Particular solutions in a convex pentagon

The vertices are A(0, 0), B(8, 0), C(5, 3), D(3, 3) and E(0, 1), anticlockwise. Enclose the lowest eigenvalues of the continuum −∇² with hard walls.

Bounds are rounded outwards (lower ones down, upper ones up), and the relative error ε is rounded up.

In polar coordinates about a corner, with θ = 0 on the next side and continuous across the polygon, write [ν] = J_ν(1.26r) sin νθ. If ν is a multiple of 180°/angle, this vanishes on both adjacent sides. The sum u of the terms below solves −∇²u = 1.26²u exactly, and is fitted to be small on the walls. Every fit starts from an accurate finite-element estimate of the level.

corner | angle | terms | r, θ at (4, 1.5) | value there
A | 90° | −0.71[2] + 2.21[4] | 4.272, 20.6° | 0.9122
B | 45° | −1.48[4] | 4.272, 24.4° | −0.5855
C | 135° | 1.61[4/3] + 0.44[8/3] + 0.49[4] | 1.803, 56.3° | 0.8771
D | 146.31° | 0.8[1.230] + 0.13[2.461] + 0.73[3.691] | 1.803, 90.0° | 0.3588
E | 123.69° | 0.34[2.911] − 1.41[4.366] | 4.031, 97.1° | −0.5652

side | u at its midpoint, corner by corner | proved bound on its size along the side
AB | 0.012 − 0.197 + 0.178 = −0.007 | 0.027
BC | −0.3320 + 0.1806 + 0.1492 = −0.0022 | 0.017
CD | 0.569 − 0.249 − 0.306 = 0.014 | 0.032
DE | −0.512 + 0.301 + 0.205 = −0.006 | 0.032
EA | 0.0747 − 0.1597 + 0.0968 = 0.0118 | 0.014

On the disc of radius 1.5 about (4, 1.5), the angular mean of u is 0.9974 J₀(1.26r), whose square integrates to 0.9974²π×1.5²(J₀² + J₁²), with J₀ = 0.2876 and J₁ = 0.5814 at the rim. So ‖u‖ ≥ 1.72. Then ε = (wall maximum)√area/‖u‖ ≤ 0.032√16.5/1.72 ≤ 0.076, and Moler–Payne puts a level between 1.26²/(1 ± ε), in [1.47, 1.72]. It is λ₁, since finite elements prove λ₂ ≥ 2.75. Longer sums, with the wavenumber refitted, give:

terms | relative error ε | lower | upper | time
16 | 0.060 | 1.48 | 1.68 | 0.2 s
24 | 0.0013 | 1.5851 | 1.5893 | 0.2 s
32 | 7.1×10⁻⁵ | 1.58707 | 1.58730 | 0.2 s
40 | 6.4×10⁻⁶ | 1.587176 | 1.587197 | 0.3 s
48 | 1.0×10⁻⁶ | 1.5871847 | 1.5871879 | 0.4 s

With one corner left out and all 32 terms placed at the others, ε is 0.036 without D (ν = 1.230), 0.023 without C (ν = 4/3), 0.0020 without A (ν = 2), 0.0019 without E (ν = 1.455) and 3.6×10⁻⁵ without B (ν = 4).

Higher levels are enclosed in the same way, and numbered by finite-element bounds on their neighbours.

level | the one before ≤ | the next ≥ | ε, 48 terms | enclosure
2 | 1.59 | 4.03 | 8.2×10⁻⁶ | 2.783599 to 2.783646
3 | 2.79 | 5.13 | 2.4×10⁻⁵ | 4.09341 to 4.09362
4 | 4.10 | 5.53 | 5.9×10⁻⁵ | 5.21794 to 5.21857